The order of the low levels of two electrons on charges 1/2, 1 and 1/2 (line, R = 2 bohr)

Two electrons move in the continuum around fixed point charges: X(1), X(2) and X(3) lie on a line in that order, with spacing R, where R = 2. In atomic units Ĥ = h₁ + h₂ + 1/r₁₂, with h = −∇²/2 − (1/2)/r_X(1) − 1/r_X(2) − (1/2)/r_X(3). Energies omit the Coulomb energy among the centres, 2·(1/2)/2 + (1/4)/4 = 0.5625. The point group is D∞h, of whose rotations about the z axis only multiples of 45° are used to sort the states. Levels are numbered 1¹Σg⁺, 2¹Σg⁺, … in each sector. How much of their order can be proved?

Bounds are rounded outwards (lower ones down, upper ones up). Gaps come from the printed numbers.

The states of h below −0.1 are counted by the eigenvalues above 1 of its Birman–Schwinger kernel. Expanding that in 1518 Sturmians, with a bound on the rest, shows that eigenvalue number 31 is at most 0.93, so there are only 30: 6×σg + 4×σu + 4×πu + 2×πg + 2×δg + δu + φu. Gaussian orbitals |i⟩ approximate those, and 3×σg + 2×πu + πg + δg + 2×σu more allow for correlation. Bounds on their residuals prove h ≥ Σ eᵢ|i⟩⟨i| − 0.1(1 − P), where P projects on all 43. These are the main ones used below, with their radius about the centre of charge, their mean inverse distance from each kind of centre (which shows where they sit) and their e:

orbital | √⟨r²⟩ | ⟨1/r_X(1)⟩ | ⟨1/r_X(2)⟩ | e
1σg | 1.58 | 0.51 | 1.05 | −0.9899
1σu | 2.85 | 0.54 | 0.44 | −0.5438
1πu | 3.44 | 0.31 | 0.38 | −0.3996
2σg | 4.17 | 0.32 | 0.43 | −0.3761
4σg | 8.6 | 0.16 | 0.20 | −0.1823

Without repulsion a configuration has its bare energy, the sum of its e. A state with an electron outside P is only known to lie above −0.9899 − 0.1 = −1.0899, a ceiling on every bound from these orbitals. Bazley's projection restores part of the repulsion: by Cauchy–Schwarz, 1/r₁₂ is at least the operator that is (Q r₁₂ Q)⁻¹ on a set Q of configurations and 0 elsewhere, so that replacement lowers every level. Here Q holds all 1849 products, and the true Ĥ in the same space gives upper bounds (30 s). Each gap is relative to the level's distance below the one-electron ion at −0.990.

level | leading configuration (uncertified) | its bare energy | lower | upper | gap
1¹Σg⁺ | (1σg)² 86% | −0.9899 − 0.9899 = −1.9798 | −1.442 | −1.424 | 4.1%
1³Σu⁺ | 1σg 1σu 92% | −0.9899 − 0.5438 = −1.5337 | −1.216 | −1.212 | 1.8%
1¹Σu⁺ | 1σg 1σu 69% | −0.9899 − 0.5438 = −1.5337 | −1.151 | −1.143 | 5.2%
1³Σg⁺ | 1σg 2σg 77% | −0.9899 − 0.3761 = −1.3660 | −1.127 | −1.125 | 1.5%
1³Πu | 1σg 1πu 75% | −0.9899 − 0.3996 = −1.3895 | −1.116 | −1.113 | 2.4%
1¹Πu | 1σg 1πu 56% | −0.9899 − 0.3996 = −1.3895 | −1.100 | −1.097 | 2.8%
2¹Σg⁺ | 1σg 4σg 49% | −0.9899 − 0.1823 = −1.1722 | −1.100 | −1.095 | 4.8%

The same calculation puts every other level at −1.090 or above, so exactly 3·1 + 1·2 + 2·3 + 1·6 = 17 states lie lower, counting each level's spin and spatial degeneracy. The proved order is 1¹Σg⁺ < 1³Σu⁺ < 1¹Σu⁺ < 1³Σg⁺ < 1³Πu < {1¹Πu, 2¹Σg⁺}, with overlapping enclosures in braces. Repulsion puts 1³Σg⁺ below 1¹Πu, although 1σg 2σg starts 0.0235 above 1σg 1πu.

Separate Temple–Lehmann bounds with correlated Gaussians narrow 1¹Σg⁺ to [−1.42687256, −1.42687141], 1³Σu⁺ to [−1.21358807, −1.21358422] and 1¹Σu⁺ to [−1.1451422, −1.1451239].

Where one configuration makes up at least half of both a triplet and a singlet of the same symmetry, the best of these enclosures test Hund's rule. The means are those of the pure configuration in each spin:

configuration | levels | ⟨r₁₂⟩ | ⟨1/r₁₂⟩ | singlet − triplet | lower level
1σg 1σu | 1³Σu⁺, 1¹Σu⁺ | 3.32, 2.66 | 0.351, 0.492 | [0.06844202, 0.06846417] | triplet
1σg 1πu | 1³Πu, 1¹Πu | 3.67, 3.31 | 0.322, 0.396 | [0.013, 0.019] | triplet